The fourth electron miniband of an InAs/InP superlattice with six layers in 31.2 nm

At zero in-plane momentum, an electron's envelope u(z) has H = −(d/dz) p (d/dz) + V, with p = (38.1/m) meV nm² for a relative mass m. These model layers repeat without end:

layer | material | d (nm) | V (meV) | m
1 | InP | 1.2 | 600 | 0.08
2 | InAs | 10 | 0 | 0.023
3 | InP | 3.5 | 600 | 0.08
4 | InAs | 8 | 0 | 0.023
5 | InP | 2.5 | 600 | 0.08
6 | InAs | 6 | 0 | 0.023

Enclose miniband 4 for all Bloch vectors, in meV.

All bounds are rounded outwards (lower ones down, upper ones up). Widths, gaps and percentages come from the printed bounds.

A free (Neumann) cut lets u jump, so it can only lower the levels. A hard (Dirichlet) one forces u = 0, and can only raise them. Neither leaves any dependence on the Bloch vector. Cutting all six interfaces leaves boxes with levels V + p(jπ/d)², from j = 0 if free and j = 1 if hard. Here p ≈ 476.25, 1656.5, 476.25, 1656.5, 476.25, 1656.5 and pπ²/d² ≈ 3264, 163.5, 383.7, 255.5, 752.1, 454.1. Rounded outwards, the free levels start 0, 0, 0, 163, 255 and the hard ones 164, 256, 455, 654, 984.

Cutting through the middles of layers 1, 3 and 5 leaves three wells.

between layers | lowest free levels ≥ | lowest hard levels ≤
1 and 3 | 53.3, 256.5, 635.8 | 77.5, 334.8, 807.0
3 and 5 | 81.3, 368.6 | 92.9, 424.4
5 and 1 | 93.2, 506.3 | 159.4, 745.0

Sorted, these put miniband 4 in [256.5, 334.8] and miniband 5 above 368.6, which proves a gap between them.

Each level is certified by a count. A layer's solution with end values u and w gives ⟨H − E⟩ = a(u² + w²) − 2buw, where q = √(|E − V|/p), a = pq cot qd and b = pq/sin qd (hyperbolic if E < V). Adding these forms gives an exact Schur complement, a cyclic matrix in which neighbouring interfaces couple by −b (the last by +b if u is antiperiodic). So the levels below E number Σ ⌊qd/π⌋, over layers with E > V, plus that matrix's negative pivots (Wittrick–Williams).

By Floquet theory the bottom of miniband 4 is the fourth antiperiodic level. At E = 293.7, with p and q unrounded in the later columns:

layer | E − V | q | qd | a | b
1 | −306.3 | 0.8020 | 0.962 | 512.441 | 341.644
2 | 293.7 | 0.4211 | 4.211 | 382.591 | −795.548
3 | −306.3 | 0.8020 | 2.807 | 384.733 | 46.301
4 | 293.7 | 0.4211 | 3.369 | 3020.317 | −3099.812
5 | −306.3 | 0.8020 | 2.005 | 396.046 | 104.772
6 | 293.7 | 0.4211 | 2.526 | −987.060 | 1208.639

From the interface before layer 1, the diagonal is −474.619, 895.032, 767.324, 3405.050, 3416.363, −591.014 and the corner entry 1208.639. These rounded entries have pivots −475, 1141, 213, 3395, 586, 0.81, of the same signs as the exact ones, so the count is 2 + 1 = 3 and the bottom is above 293.7.

The top of miniband 4 is the fourth periodic level. At E = 294.8:

layer | E − V | q | qd | a | b
1 | −305.2 | 0.8005 | 0.961 | 512.049 | 341.822
2 | 294.8 | 0.4219 | 4.219 | 376.176 | −793.631
3 | −305.2 | 0.8005 | 2.802 | 384.070 | 46.454
4 | 294.8 | 0.4219 | 3.375 | 2941.296 | −3023.171
5 | −305.2 | 0.8005 | 2.001 | 395.438 | 104.975
6 | 294.8 | 0.4219 | 2.531 | −998.891 | 1219.068

From the interface before layer 1, the diagonal is −486.842, 888.225, 760.246, 3325.366, 3336.734, −603.453 and the corner entry −1219.068. These rounded entries have pivots −487, 1128, 202, 3315, 579, −1.6, of the same signs as the exact ones, so the count is 2 + 2 = 4 and the top is below 294.8.

Bisecting on the same count gives the levels for each choice of cut:

cut at | bottom ≥ | top ≤ | excess over the last row's width | time
every interface | 163 | 654 | 4.5×10⁴% | –
every barrier | 256.5 | 334.8 | 7083% | 0.6 s
middle of layer 1 only | 260.8 | 327.8 | 6047% | 90 ms on average
middle of layer 2 only | 133 | 302 | 1.5×10⁴% | –
middle of layer 3 only | 289.63 | 299.54 | 809% | –
middle of layer 4 only | 127 | 393 | 2.4×10⁴% | –
middle of layer 5 only | 293.09 | 295.71 | 140% | –
middle of layer 6 only | 128 | 391 | 2.4×10⁴% | –
no cut | 293.70 | 294.79 | – | 81 ms

The free cut in layer 1 loses about 33 at the bottom. Adding γu² just after it and subtracting γu² just before it changes nothing in the uncut crystal, but makes the bound 282.44 at γ = 290, 293.66 at γ = 590 and 189.86 at γ = 1200 meV nm. These γ are chosen from the uncut crystal's edge state, as about half, once and twice its p(du/dz)/u ≈ 586 there.

With no cut, the bottom is also at most 293.71 and the top at least 294.78, so the width lies in [1.07, 1.09]. Miniband 3 ends in [126.41, 126.42], so the gap below lies in [167.28, 167.30]. Miniband 5 starts in [392.74, 392.75], so the gap above lies in [97.95, 97.97].